Uncertainty principles compared for a quadratic-plus-quartic potential in three dimensions

(a) A particle in three dimensions has H = −∇² + V with V = 2r⁴ + 4r² (ħ²/2m = 1). E₀ is its lowest energy with angular momentum ℓ = 1. Find which inequalities for the kinetic energy T bound E₀, and how well.
(b) As in (a), with V = 9r⁴ + 4r².

Bounds are rounded outwards (lower ones down, upper ones up). Gaps and percentages come from the rounded numbers as printed.

(a) Writing ψ = rYf(r), with Y a spherical harmonic, makes f a radial function in 5 dimensions, with ∇²f = f″ + 4f′/r and weight r⁴.

The radial field r^q has divergence (q + 4)r^(q − 1), so Cauchy–Schwarz gives 4T⟨r^(2q)⟩ ≥ (q + 4)²⟨r^(q − 1)⟩². The power means ⟨r^k⟩^(1/k) grow with k.

Hardy, q = −1. T ≥ (9/4)⟨1/r²⟩, so H ≥ U = 2r⁴ + 4r² + 9/(4r²), and
  r²(U − 41/6) = 2r⁶ + 4r⁴ − 41r²/6 + 9/4 = 2r²(r² − 1/2)² + 6(r² − 11/18)² + 1/108 ≥ 0
gives E₀ ≥ 41/6 > 6.833.

Coulomb, q = 0. With s = 1/⟨1/r⟩, T ≥ 4/s², while ⟨r⁴⟩ ≥ s⁴ and ⟨r²⟩ ≥ s². So ⟨H⟩ ≥ F = 2s⁴ + 4s² + 4/s², and
  s²(F − 75/8) = 2s⁶ + 4s⁴ − 75s²/8 + 4 = (s² − 3/4)²(2s² + 7) + 1/16 ≥ 0
gives E₀ ≥ 75/8 = 9.375.

Heisenberg, q = 1. With s = √⟨r²⟩, T ≥ 25/(4s²), while ⟨r⁴⟩ ≥ s⁴ and ⟨r²⟩ = s². So ⟨H⟩ ≥ F = 2s⁴ + 4s² + 25/(4s²), and
  s²(F − 97/8) = 2s⁶ + 4s⁴ − 97s²/8 + 25/4 = 2s²(s² − 1)² + 8(s² − 113/128)² + 31/2048 ≥ 0
gives E₀ ≥ 97/8 = 12.125.

Upper bound. The mean energy of any trial state is at least E₀. The state f = e^(−ar²/2) has ⟨rⁿ⁺²⟩/⟨rⁿ⟩ = (n + 5)/(2a), and kinetic energy 5a/2. So ⟨H⟩ = 5a/2 + 35/(2a²) + 10/a, which has a minimum near a = 2.96, and a = 3 gives E₀ ≤ 15/2 + 35/18 + 10/3 = 115/9 < 12.778.

A more flexible state does better. Take f = (1 + 5r²/8)φ with φ = e^(−15r²/8), so that f′/φ = −75r³/32 − 5r/2. Averaging over the normalized φ², ⟨rⁿ⁺²⟩/⟨rⁿ⟩ = 2(n + 5)/15, so ⟨r²⟩ = 2/3, ⟨r⁴⟩ = 28/45, ⟨r⁶⟩ = 56/75 and ⟨r⁸⟩ = 1232/1125. Then
  norm = ⟨25r⁴/64 + 5r²/4 + 1⟩ = 35/144 + 5/6 + 1 = 299/144
  kinetic = ⟨5625r⁶/1024 + 375r⁴/32 + 25r²/4⟩ = 525/128 + 175/24 + 25/6 = 5975/384
  potential = ⟨25r⁸/32 + 65r⁶/16 + 7r⁴ + 4r²⟩ = 77/90 + 91/30 + 196/45 + 8/3 = 491/45
and E₀ ≤ (5975/384 + 491/45)/(299/144) < 12.749.

So 12.125 ≤ E₀ ≤ 12.749, a gap of 4.9% of the height above the bottom of the well. Numerically (uncertified) E₀ ≈ 12.7433. On the same scale the lower bounds 6.833, 9.375 and 12.125 miss it by 46%, 26% and 4.9%, and the upper bounds 12.778 and 12.749 by 0.27% and 0.045%.

(b) Hardy, q = −1. T ≥ (9/4)⟨1/r²⟩, so H ≥ U = 9r⁴ + 4r² + 9/(4r²), and
  r²(U − 17/2) = 9r⁶ + 4r⁴ − 17r²/2 + 9/4 = 9r²(r² − 1/2)² + 13(r² − 43/104)² + 23/832 ≥ 0
gives E₀ ≥ 17/2 = 8.5.

Coulomb, q = 0. With s = 1/⟨1/r⟩, T ≥ 4/s², while ⟨r⁴⟩ ≥ s⁴ and ⟨r²⟩ ≥ s². So ⟨H⟩ ≥ F = 9s⁴ + 4s² + 4/s², and
  s²(F − 12) = 9s⁶ + 4s⁴ − 12s² + 4 = 9s²(s² − 2/3)² + 16(s² − 1/2)² ≥ 0
gives E₀ ≥ 12.

Heisenberg, q = 1. With s = √⟨r²⟩, T ≥ 25/(4s²), while ⟨r⁴⟩ ≥ s⁴ and ⟨r²⟩ = s². So ⟨H⟩ ≥ F = 9s⁴ + 4s² + 25/(4s²), and
  s²(F − 16) = 9s⁶ + 4s⁴ − 16s² + 25/4 = 9s²(s² − 2/3)² + 16(s² − 5/8)² ≥ 0
gives E₀ ≥ 16.

Upper bound. The state f = e^(−ar²/2) has ⟨rⁿ⁺²⟩/⟨rⁿ⟩ = (n + 5)/(2a), and kinetic energy 5a/2. So ⟨H⟩ = 5a/2 + 315/(4a²) + 10/a, which has a minimum near a = 4.31, and a = 9/2 gives E₀ ≤ 45/4 + 35/9 + 20/9 = 625/36 < 17.362.

A more flexible state does better. Take f = (1 + r²)φ with φ = e^(−11r²/4), so that f′/φ = −11r³/2 − 7r/2. Averaging over the normalized φ², ⟨rⁿ⁺²⟩/⟨rⁿ⟩ = (n + 5)/11, so ⟨r²⟩ = 5/11, ⟨r⁴⟩ = 35/121, ⟨r⁶⟩ = 315/1331 and ⟨r⁸⟩ = 315/1331. Then
  norm = ⟨r⁴ + 2r² + 1⟩ = 35/121 + 10/11 + 1 = 266/121
  kinetic = ⟨121r⁶/4 + 77r⁴/2 + 49r²/4⟩ = 315/44 + 245/22 + 245/44 = 525/22
  potential = ⟨9r⁸ + 22r⁶ + 17r⁴ + 4r²⟩ = 2835/1331 + 630/121 + 595/121 + 20/11 = 18730/1331
and E₀ ≤ (525/22 + 18730/1331)/(266/121) = 5315/308 < 17.257.

So 16.000 ≤ E₀ ≤ 17.257, a gap of 7.3% of the height above the bottom of the well. Numerically (uncertified) E₀ ≈ 17.2404. On the same scale the lower bounds 8.500, 12.000 and 16.000 miss it by 51%, 30% and 7.2%, and the upper bounds 17.362 and 17.257 by 0.71% and 0.096%.